Contact forces on a line: energy bounds for ABCD with masses 4 : 2 : 1 : 2

Particles on a continuous line, at zero total momentum, have H = Σpᵢ²/2mᵢ − Σgᵢⱼ δ(xᵢ − xⱼ), with ħ = 1, masses m_A = 4, m_B = 2, m_C = 1 and m_D = 2, and couplings g_AB = 3, g_AC = 2, g_AD = 1, g_BC = 4, g_BD = 2 and g_CD = 2. Bound the bottom E of the spectrum of ABCD, and test its stability.

Bounds given as decimals are rounded outwards (lower ones down, upper ones up), and decimal values of ε down. Percentages come from the printed numbers.

Pairs. If the kinetic energy is shared out as Σaᵢⱼpᵢⱼ², with pᵢⱼ conjugate to xᵢ − xⱼ, each attractive pair contributes at least −g²/4a. With μ the reduced mass, the naive a = 1/(6μ) drops the pairs' overall motion, and Hall and Post's a = (mᵢ + mⱼ)/(2μΣm) does not. Their optimized version also mixes spectators' momenta into each pᵢⱼ (particles are numbered alphabetically). Percentages are gaps to the best upper bound, relative to its size.
The attractive pairs AB, AC, AD, BC, BD and CD get a = (1/8, 5/24, 1/8, 1/4, 1/6, 1/4) and E ≥ −18 − 24/5 − 2 − 16 − 6 − 4 = −254/5 (93%), or a = (1/4, 25/72, 1/4, 1/4, 2/9, 1/4) and E ≥ −9 − 72/25 − 1 − 16 − 9/2 − 4 = −1869/50 (42%). With p₁₂ = (p₁ − p₂)/2 + (1/30)p₄, p₁₃ = (p₁ − p₃)/2 + (1/5)p₂ + (9/50)p₄, p₁₄ = (p₁ − p₄)/2 + (5/24)p₂ + (1/6)p₃, p₂₃ = (p₂ − p₃)/2 + (1/5)p₁ + (4/25)p₄, p₂₄ = (p₂ − p₄)/2 + (9/50)p₁ + (4/25)p₃ and p₃₄ = (p₃ − p₄)/2 − (1/66)p₁, the shares can be a = (0.27729, 0.24106, 0.11156, 0.46413, 0.24103, 0.28147), rounded down, and E ≥ −30.83 (17%).

Orderings. Cut space into the orderings of the particles, and split each contact's g into shares y and y′ for the two orderings that meet there. In one ordering, give the particles numbers u that step up by y from left to right. Completing the squares |∂ᵢΨ + 2mᵢuᵢΨ|², with Σmu shifted to 0, absorbs those shares and leaves the energy ε = −2[Σmu² − (Σmu)²/Σm], so E ≥ min ε. One choice is y = g/2. Another is Barta's, 2mᵢuᵢ = −∂ᵢ ln ψ for ψ = exp(−Σκᵢⱼ|xᵢ − xⱼ|) with κ = μg, and then ε is ψ's local energy. Mirror images are counted together.
Here κ = 4 (AB), 8/5 (AC), 4/3 (AD), 8/3 (BC), 2 (BD) and 4/3 (CD).
ordering | ε for y = g/2 | 2mu from ψ | its ε
ABCD | −550/9 | −104/15, −2/3, 44/15, 14/3 | −238/15
ABDC | −262/9 | −104/15, −2/3, 2, 28/5 | −114/5
ACBD | −52 | −104/15, −12/5, 14/3, 14/3 | −178/9
ACDB | −244/9 | −104/15, −12/5, 2/3, 26/3 | −250/9
ADBC | −22 | −104/15, −2, 10/3, 28/5 | −382/15
ADCB | −310/9 | −104/15, −2, 4/15, 26/3 | −1162/45
BACD | −235/9 | −26/3, 16/15, 44/15, 14/3 | −86/3
BADC | −130/9 | −26/3, 16/15, 2, 28/5 | −178/5
BCAD | −31 | −26/3, −4/15, 64/15, 14/3 | −398/15
BDAC | −10 | −26/3, −2/3, 56/15, 28/5 | −1634/45
CABD | −226/9 | −28/5, −56/15, 14/3, 14/3 | −1274/45
CBAD | −250/9 | −28/5, −10/3, 64/15, 14/3 | −1178/45
Halving is limited by ABCD, where u = (0, 3/2, 7/2, 9/2) and E ≥ −2[229/4 − (31/2)²/9] = −550/9 (132%). Barta's choice is limited by BDAC, and gives E ≥ −1634/45 (38%).

Best shares. Maximizing min ε, with y + y′ ≥ g at each contact, is a convex problem, whose solution is rounded here. The last column compares its multipliers with the orderings' probabilities in the best one-term trial state, each rounded so that they add up to 1.
ordering | y | ε | probability
ABCD | 1.05, 1.77, −0.07 | −26.44 | 0.075 / 0.094
ABDC | 1.09, 0.68, 2.07 | −26.47 | 0.086 / 0.091
ACBD | 0.05, 2.23, 0.32 | −26.46 | 0.067 / 0.079
ACDB | 0.08, 1.26, 1.68 | −26.47 | 0.050 / 0.050
ADBC | 0.4, 1.32, 2.04 | −26.53 | 0.080 / 0.081
ADCB | 0.37, 0.74, 1.96 | −26.53 | 0.052 / 0.053
BACD | 1.95, 1.34, 0.05 | −26.52 | 0.088 / 0.087
BADC | 1.91, 0.42, 1.95 | −26.45 | 0.099 / 0.084
BCAD | 2.04, 0.66, 0.63 | −26.50 | 0.080 / 0.078
BDAC | 1.71, 0.58, 1.92 | −26.46 | 0.083 / 0.071
CABD | 1.95, 1.6, 0.29 | −26.52 | 0.117 / 0.113
CBAD | 1.96, 1.4, 0.6 | −26.40 | 0.123 / 0.119
So E ≥ −26.53, and with six decimals in y, E ≥ −26.48 (0.72%, 0.09 s).

Upper bounds. The state exp(−Σ c × gap between neighbours) is continuous if each rate c depends only on the two groups that the gap separates, and an ordering then has weight Π1/c, as does its mirror image.
Barta's ψ has c = 104/15 (A|BCD), 26/3 (B|ACD), 28/5 (C|ABD), 14/3 (D|ABC), 38/5 (AB|CD), 28/3 (AC|BD) and 134/15 (AD|BC), and the weighted mean of its ε gives E ≤ −25.94. Rates (7.7, 8.3, 5.4, 5.2, 8, 9.5, 9) give −26.17, and a sum of six such terms gives −26.29 (3.9 s).

Result. The same method bounds the fragments, whose energies are the break-up thresholds. For the whole cluster, −26.48 ≤ E ≤ −26.29. The thresholds obey E(ABC) ≥ −16.73, E(BCD) ≥ −11.13, E(ABD) ≥ −10.68 and E(CD) + E(AB) ≥ −7.34, and the rest are no lower than the last, so ABCD is stable by at least 9.5.